A parabolic quantum dot with Rashba coupling in a magnetic field

An electron in the continuum plane has H = ½π² + 18r² + 0.25(σ_xπ_y − σ_yπ_x), with π = p + 1.75(−y, x) for a field B = 3.5, Pauli matrices σ and ħ = m = e = 1. Enclose E, the second level with J = L_z + σ_z/2 = 3/2.

Bounds, including intermediate ones, are rounded outwards (lower ones down, upper ones up). Relative gaps and percentages come from the printed numbers.

The Fock–Darwin frequencies are Ω = √(36 + 3.0625) = 6.25 and Ω ± B/2 = 8 and 4.5. With n₊ and n₋ circular quanta, L_z = n₊ − n₋ and the energy is 6.25 + 8n₊ + 4.5n₋. The coupling raises n₊ while turning ↑ to ↓, with the squared element (0.25·8)²(n₊ + 1)/6.25 = 0.64(n₊ + 1), and raises n₋ while turning ↓ to ↑, with 0.2025(n₋ + 1). The sector is a chain with energies aᵢ and bonds bᵢ from i to i + 1:
i | n₊, n₋, spin | aᵢ | bᵢ²
0 | 1, 0, ↑ | 14.25 | 1.28
1 | 2, 0, ↓ | 22.25 | 0.2025
2 | 2, 1, ↑ | 26.75 | 1.92
3 | 3, 1, ↓ | 34.75 | 0.405
4 | 3, 2, ↑ | 39.25 | 2.56
5 | 4, 2, ↓ | 47.25 | 0.6075
6 | 4, 3, ↑ | 51.75 | 3.2

Cutting the chain gives upper bounds. For lower bounds, Cauchy–Schwarz trades each bond b of the tail for shifts −w and −b²/w of its two sites. If the tail then stays above ε, there are at most as many levels below ε as negative pivots dᵢ = aᵢ − ε − bᵢ²/dᵢ₊₁.

Keep 3 sites, with w alternating between 0.16 and 0.025 from b₂ on. Site 3 becomes 34.75 − 0.025 − 1.92/0.16 ≥ 22.7250, and site 4 becomes 39.25 − 0.16 − 0.405/0.025 ≥ 22.8900. Every two sites these rise by 8.5 and 4.4. At ε = 22.3599:
  d₂ = 4.3901 − 0.16 ≈ 4.2301
  d₁ = −0.1099 − 0.2025/4.2301 ≈ −0.157771
  d₀ = −8.1099 + 1.28/0.157771 ≈ 0.0031
With one negative pivot, E ≥ 22.3599. The plain cut at ε = 22.3617 has
  d₂ = 4.3883
  d₁ = −0.1117 − 0.2025/4.3883 ≈ −0.157845
  d₀ = −8.1117 + 1.28/0.157845 ≈ −0.0025
With two negative pivots, E ≤ 22.3617.

Keep 5 sites, with w alternating between 0.11 and 0.021 from b₄ on. Site 5 becomes 47.25 − 0.021 − 2.56/0.11 ≥ 23.956272727, and site 6 becomes 51.75 − 0.11 − 0.6075/0.021 ≥ 22.711428571. Every two sites these rise by 6.7 and 2.9. At ε = 22.360010683:
  d₄ = 16.889989317 − 0.11 ≈ 16.78
  d₃ = 12.389989317 − 0.405/16.78 ≈ 12.3658534
  d₂ = 4.389989317 − 1.92/12.3658534 ≈ 4.234723042
  d₁ = −0.110010683 − 0.2025/4.234723042 ≈ −0.15782963078
  d₀ = −8.110010683 + 1.28/0.15782963078 ≈ 0.000000052
With one negative pivot, E ≥ 22.360010683. The plain cut at ε = 22.360010706 has
  d₄ = 16.889989294
  d₃ = 12.389989294 − 0.405/16.89 ≈ 12.3660106
  d₂ = 4.389989294 − 1.92/12.3660106 ≈ 4.234724992
  d₁ = −0.110010706 − 0.2025/4.234724992 ≈ −0.15782963176
  d₀ = −8.110010706 + 1.28/0.15782963176 ≈ −0.000000021
With two negative pivots, E ≤ 22.360010706.

In exact arithmetic, with gaps relative to the oscillator energy 6.25:
sites | first w | lower | upper | relative gap | seconds
2 | 0.048 | 22.359 | 22.407 | 0.0077 | 0.04
3 | 0.16 | 22.3599 | 22.3617 | 2.9e-4 | 0.03
4 | 0.025 | 22.3600105 | 22.3600140 | 5.6e-7 | 0.03
5 | 0.11 | 22.360010683 | 22.360010706 | 3.7e-9 | 0.04

The eigenstate's weights on sites 0 to 4 are about 0.0189, 0.9700, 0.0109, 1.4e-4 and 2.0e-7 (uncertified). They give ⟨σ_z⟩ ≈ −0.940. Second-order perturbation theory from site 1 gives 22.25 + 1.28/8 − 0.2025/4.5 ≈ 22.36500, which is above the best upper bound by 0.080% of 6.25.

The lowest level at six values of J:
J | without the coupling | lower | upper
3/2 | 14.25 | 14.09277 | 14.09278
1/2 | 6.25 | 6.17062 | 6.17063
−1/2 | 6.25 | 6.20493 | 6.20494
−3/2 | 10.75 | 10.66075 | 10.66076
−5/2 | 15.25 | 15.11740 | 15.11741
−7/2 | 19.75 | 19.57484 | 19.57485
Of these, J = 1/2 is the lowest. Any other J has n₊ ≥ 2 or n₋ ≥ 4, so its quanta carry at least 16. Completing squares with a share 0.05 of that energy absorbs the coupling, and leaves at least 6.25 + 0.95·16 + min(−0.08/0.05, −0.045/0.05) ≥ 19.850, so J = 1/2 is the ground state.